Cluster expansion of a lattice gas on the triangular lattice: how to share the energy among clusters

The infinite triangular lattice consists of the integer points (x, y), with metric R² = x² + xy + y². Each site has an occupation n = 0 or 1, and H = Σ V nᵢnⱼ + Σ W nᵢnⱼnₖ − Σ μ nᵢ, counting each pair once, with couplings labelled by symmetry class. W acts on every image of the equilateral triangle (0,0), (1,0), (0,1) (2 per site).

class | R² | example | pairs per site
1 | 1 | (0,0) to (1,0) | 3

Bound the ground-state energy per site, E₀, for (V₁, W, μ) = (3, −1, 4), (3, 1, 14) and (10, −4, 41).

With spatial averages θ = ⟨n⟩, P = ⟨nᵢnⱼ⟩ and T = ⟨nᵢnⱼnₖ⟩, the energy per site is E = 3V₁P₁ + 2WT − μθ. If a cluster's energy ε averages to E over its symmetry images, then E₀ ≥ min ε. Equal shares divide each coefficient by the number of such terms in the cluster. Optimized shares, from a linear program, move weight between terms that are congruent under the lattice's symmetries. Consistent marginals also allow differences of congruent products that are not in H, which average to zero too. Every bound is checked exactly on all states. The clusters need not be nested, and a site's letter also stands for its value.

sites | cluster | terms in θ, P₁, T | states up to symmetry
7 | a (1,0), b (2,0), c (0,1), d (1,1), e (2,1), f (0,2), g (1,2) | 7, 12, 6 | 26
8 | a (1,−1), b (0,0), c (1,0), d (2,0), e (−1,1), f (0,1), g (1,1), k (0,2) | 8, 13, 6 | 84
10 | a (1,−1), b (2,−1), c (0,0), d (1,0), e (2,0), f (0,1), g (1,1), k (2,1), l (0,2), m (1,2) | 10, 19, 10 | 312
13 | a (2,−1), b (0,0), c (1,0), d (2,0), e (3,0), f (0,1), g (1,1), k (2,1), l (−1,2), m (0,2), o (1,2), p (2,2), r (0,3) | 13, 24, 12 | 828

The 7-site cluster can be checked by hand. The table below lists its states up to symmetry, with their sums of the terms in θ, P₁, T, and their energies.
For (3, −1, 4), equal shares for (θ, P₁, T) are (−4/7, 3/4, −1/3), which gives ε₁ ≥ −12/7. Adding (8/63)(a + b + c + e + f + g) − (16/21)d, which averages to 0, gives ε₁′ ≥ −4/3.
For (3, 1, 14), equal shares are (−2, 3/4, 1/3), which gives ε₂ ≥ −15/2. Adding (7/36)(ab + ac + be + cf + eg + fg) − (7/36)(ad + bd + cd + de + df + dg), which averages to 0, gives ε₂′ ≥ −19/3.
For (10, −4, 41), equal shares are (−41/7, 5/2, −4/3), which gives ε₃ ≥ −141/7. Adding (4/21)(ab + ac + be + cf + eg + fg) − (4/21)(ad + bd + cd + de + df + dg), which averages to 0, gives ε₃′ ≥ −19.

abcdefg | sums of its terms | 84ε₁ | 36ε₁′ | 12ε₂ | 18ε₂′ | 42ε₃ | 42ε₃′
0000000 | 0, 0, 0 | 0 | 0 | 0 | 0 | 0 | 0
0000001 | 1, 0, 0 | −48 | −16 | −24 | −36 | −246 | −246
0000011 | 2, 1, 0 | −33 | −5 | −39 | −55 | −387 | −379
0000110 | 2, 0, 0 | −96 | −32 | −48 | −72 | −492 | −492
0000111 | 3, 2, 0 | −18 | 6 | −54 | −74 | −528 | −512
0001000 | 1, 0, 0 | −48 | −48 | −24 | −36 | −246 | −246
0001001 | 2, 1, 0 | −33 | −37 | −39 | −62 | −387 | −395
0001011 | 3, 3, 1 | 17 | −11 | −41 | −65 | −479 | −487
0001110 | 3, 2, 0 | −18 | −26 | −54 | −88 | −528 | −544
0001111 | 4, 5, 2 | 67 | 15 | −43 | −68 | −571 | −579
0010100 | 2, 0, 0 | −96 | −32 | −48 | −72 | −492 | −492
0010101 | 3, 1, 0 | −81 | −21 | −63 | −91 | −633 | −625
0010111 | 4, 3, 0 | −3 | 17 | −69 | −93 | −669 | −645
0011100 | 3, 2, 0 | −18 | −26 | −54 | −88 | −528 | −544
0011101 | 4, 4, 1 | 32 | 0 | −56 | −91 | −620 | −636
0011111 | 5, 7, 3 | 117 | 41 | −45 | −71 | −663 | −671
0110001 | 3, 0, 0 | −144 | −48 | −72 | −108 | −738 | −738
0110011 | 4, 2, 0 | −66 | −10 | −78 | −110 | −774 | −758
0110110 | 4, 2, 0 | −66 | −10 | −78 | −110 | −774 | −758
0110111 | 5, 4, 0 | 12 | 28 | −84 | −112 | −810 | −778
0111001 | 4, 3, 0 | −3 | −15 | −69 | −114 | −669 | −693
0111011 | 5, 6, 2 | 82 | 26 | −58 | −94 | −712 | −728
0111110 | 5, 6, 2 | 82 | 26 | −58 | −94 | −712 | −728
0111111 | 6, 9, 4 | 167 | 67 | −47 | −74 | −755 | −763
1110111 | 6, 6, 0 | 90 | 66 | −90 | −114 | −846 | −798
1111111 | 7, 12, 6 | 252 | 108 | −36 | −54 | −798 | −798

For (3, −1, 4), take particles only where x − y ≡ 0 mod 3 (3-site √3×√3 cell). Its moments (θ, P₁, T) are (1/3, 0, 0), so E₀ ≤ −4/3. The table gives a lowest state of each cluster under equal shares, and its lower bounds. Gaps, in brackets, are relative to the ordering energy (a uniformly random configuration’s energy minus this one’s), 4/3. Consistent marginals gain nothing over optimized shares on these clusters.

sites | lowest state | equal | optimized
7 | 0110001 | −12/7 (29%) | −4/3
8 | 10011001 | −2 (50%) | −4/3
10 | 0110000110 | −8/5 (20%) | −4/3
13 | 1100101010011 | −28/13 (62%) | −4/3

So E₀ = −4/3. On 7 sites equal shares pick 0110001, which, averaged over the cluster's symmetries, gives ⟨d⟩ = 0 but ⟨a⟩ = 1/2, although these are congruent.

For (3, 1, 14), take vacancies only where x − y ≡ 0 mod 3 (3-site √3×√3 cell). Its moments are (2/3, 1/3, 0), so E₀ ≤ −19/3. Gaps, in brackets, are relative to the ordering energy, −9/2 + 19/3 = 11/6. Consistent marginals gain nothing over optimized shares on these clusters.

sites | lowest state | equal | optimized
7 | 1110111 | −15/2 (64%) | −19/3
8 | 11011011 | −201/26 (76%) | −19/3
10 | 1110110111 | −704/95 (59%) | −19/3
13 | 1100101010011 | −98/13 (66%) | −19/3

So E₀ = −19/3. On 7 sites equal shares pick 1110111, which gives ⟨ad⟩ = 0 but ⟨ab⟩ = 1.

For (10, −4, 41), take the full lattice. Its moments are (1, 1, 1), so E₀ ≤ −19. Gaps, in brackets, are relative to the ordering energy, −14 + 19 = 5. Consistent marginals gain nothing over optimized shares on these clusters.

sites | lowest state | equal | optimized
7 | 1110111 | −141/7 (23%) | −19
8 | 11011011 | −1119/52 (50%) | −19
10 | 1110110111 | −1916/95 (23%) | −19
13 | 1100101010011 | −287/13 (62%) | −19

So E₀ = −19.

The linear programs for the two largest clusters took 0.2 s on 10 sites and 0.4 s on 13 sites.